Sobolev-type inequalities for a linear-plus-quadratic potential in three dimensions

(a) A particle in three dimensions has H = −∇² + V with V = 4r² + r (ħ²/2m = 1). E₀ is its lowest energy. Bound E₀ from below by integrals over the classically allowed region.
(b) E₀ is its lowest energy with angular momentum ℓ = 1. The rest is as in (a).
(c) E₀ is its lowest energy with angular momentum ℓ = 2. The rest is as in (a).

Bounds are rounded outwards (lower ones down, upper ones up), and integrals are rounded up. Gaps and percentages come from the rounded numbers as printed.

(a) The ground state has no node, so work among radial states. Here ∇²ψ = ψ″ + 2ψ′/r, with weight r².

On the line, a well −v binds with energy at most κ², where κ^(2p − 1) = Cₚ∫vᵖ, C₁ = 1/2, C₂ = 3/16 and C₃ = 5/36 (Keller's sharp form of Sobolev's inequality). In the variable ln r, H ≥ μ says that the well r²(μ − V) binds with κ ≤ 1/2. V increases, so for μ = V(R) it is enough that Cₚ∫r^(2p − 1)(μ − V)ᵖ dr over (0, R) is at most (1/2)^(2p − 1).

With r = Rs, μ − V = a(1 − s²) + b(1 − s), where a = 4R² and b = R. Let Iₚ = ∫r^(2p − 1)(μ − V)ᵖ over (0, R).

I₁ = R²(a/4 + b/6) = R⁴ + R³/6. At R = 0.95, with each term rounded up, that is at most 0.8146 + 0.1429 = 0.9575, within the allowed 1, so E₀ ≥ 4·0.95² + 0.95 = 114/25 = 4.56.

I₂ = R⁴(a²/24 + 11ab/210 + b²/60) = 2R⁸/3 + 22R⁷/105 + R⁶/60. At R = 0.95, with each term rounded up, that is at most 0.4423 + 0.1464 + 0.0123 = 0.601, within the allowed 2/3, so E₀ ≥ 4·0.95² + 0.95 = 114/25 = 4.56.

I₃ = R⁶(a³/120 + 71a²b/4620 + ab²/105 + b³/504) = 8R¹²/15 + 284R¹¹/1155 + 4R¹⁰/105 + R⁹/504. At R = 0.89, with each term rounded up, that is at most 0.1318 + 0.0683 + 0.0119 + 0.0007 = 0.2127, within the allowed 9/40, so E₀ ≥ 4·0.89² + 0.89 = 5073/1250 > 4.058.

Upper bound. The mean energy of any trial state is at least E₀. The state ψ = e^(−a²r²/2) has ⟨rⁿ⁺²⟩/⟨rⁿ⟩ = (n + 3)/(2a²) and ⟨r⟩ = 2/(√π·a), and kinetic energy 3a²/2. So ⟨H⟩ = 3a²/2 + 6/a² + 2/(√π·a), which has a minimum near a = 1.46, and a = 3/2 gives E₀ ≤ 27/8 + 8/3 + 4/(3√π) = 145/24 + 4/(3√π) < 6.794.

So 4.560 ≤ E₀ ≤ 6.794, a gap of 33% of the zero-point energy. Numerically (uncertified) E₀ ≈ 6.7847. On the same scale the lower bounds 4.560, 4.560 and 4.058 miss it by 33%, 33% and 40%, and the upper by 0.14%.

(b) Writing ψ = rYf(r), with Y a spherical harmonic, makes f a radial function in 5 dimensions, with ∇²f = f″ + 4f′/r and weight r⁴.

In the variable ln r, H ≥ μ says that the well r²(μ − V) binds with κ ≤ 3/2. V increases, so for μ = V(R) it is enough that Cₚ∫r^(2p − 1)(μ − V)ᵖ dr over (0, R) is at most (3/2)^(2p − 1).

With r = Rs, μ − V = a(1 − s²) + b(1 − s), where a = 4R² and b = R.

I₁ = R²(a/4 + b/6) = R⁴ + R³/6. At R = 1.25, with each term rounded up, that is at most 2.442 + 0.326 = 2.768, within the allowed 3, so E₀ ≥ 4·1.25² + 1.25 = 15/2 = 7.5.

I₂ = R⁴(a²/24 + 11ab/210 + b²/60) = 2R⁸/3 + 22R⁷/105 + R⁶/60. At R = 1.47, with each term rounded up, that is at most 14.54 + 3.11 + 0.17 = 17.82, within the allowed 18, so E₀ ≥ 4·1.47² + 1.47 = 6321/625 > 10.113.

I₃ = R⁶(a³/120 + 71a²b/4620 + ab²/105 + b³/504) = 8R¹²/15 + 284R¹¹/1155 + 4R¹⁰/105 + R⁹/504. At R = 1.43, with each term rounded up, that is at most 39 + 12.58 + 1.37 + 0.05 = 53, within the allowed 2187/40, so E₀ ≥ 4·1.43² + 1.43 = 6006/625 > 9.609.

Upper bound. The state f = e^(−a²r²/2) has ⟨rⁿ⁺²⟩/⟨rⁿ⟩ = (n + 5)/(2a²) and ⟨r⟩ = 8/(3√π·a), and kinetic energy 5a²/2. So ⟨H⟩ = 5a²/2 + 10/a² + 8/(3√π·a), which has a minimum near a = 1.45, and a = 23/16 gives E₀ ≤ 2645/512 + 2560/529 + 128/(69√π) < 11.052.

So 10.113 ≤ E₀ ≤ 11.052, a gap of 8.5% of the height above the bottom of the well. Numerically (uncertified) E₀ ≈ 11.0498. On the same scale the lower bounds 7.500, 10.113 and 9.609 miss it by 32%, 8.5% and 13%, and the upper by 0.020%.

(c) Writing ψ = r²Yf(r), with Y a spherical harmonic, makes f a radial function in 7 dimensions, with ∇²f = f″ + 6f′/r and weight r⁶.

In the variable ln r, H ≥ μ says that the well r²(μ − V) binds with κ ≤ 5/2. V increases, so for μ = V(R) it is enough that Cₚ∫r^(2p − 1)(μ − V)ᵖ dr over (0, R) is at most (5/2)^(2p − 1).

With r = Rs, μ − V = a(1 − s²) + b(1 − s), where a = 4R² and b = R.

I₁ = R²(a/4 + b/6) = R⁴ + R³/6. At R = 1.4, with each term rounded up, that is at most 3.842 + 0.458 = 4.3, within the allowed 5, so E₀ ≥ 4·1.4² + 1.4 = 231/25 = 9.24.

I₂ = R⁴(a²/24 + 11ab/210 + b²/60) = 2R⁸/3 + 22R⁷/105 + R⁶/60. At R = 1.79, with each term rounded up, that is at most 70.27 + 12.34 + 0.55 = 83.16, within the allowed 250/3, so E₀ ≥ 4·1.79² + 1.79 = 9129/625 = 14.6064.

I₃ = R⁶(a³/120 + 71a²b/4620 + ab²/105 + b³/504) = 8R¹²/15 + 284R¹¹/1155 + 4R¹⁰/105 + R⁹/504. At R = 1.78, with each term rounded up, that is at most 539.6 + 139.8 + 12.2 + 0.4 = 692, within the allowed 5625/8, so E₀ ≥ 4·1.78² + 1.78 = 18067/1250 = 14.4536.

Upper bound. The state f = e^(−a²r²/2) has ⟨rⁿ⁺²⟩/⟨rⁿ⟩ = (n + 7)/(2a²) and ⟨r⟩ = 16/(5√π·a), and kinetic energy 7a²/2. So ⟨H⟩ = 7a²/2 + 14/a² + 16/(5√π·a), which has a minimum near a = 1.45, and a = 23/16 gives E₀ ≤ 3703/512 + 3584/529 + 256/(115√π) < 15.2635.

So 14.6064 ≤ E₀ ≤ 15.2635, a gap of 4.3% of the height above the bottom of the well. Numerically (uncertified) E₀ ≈ 15.26218. On the same scale the lower bounds 9.2400, 14.6064 and 14.4536 miss it by 39%, 4.3% and 5.3%, and the upper by 0.0086%.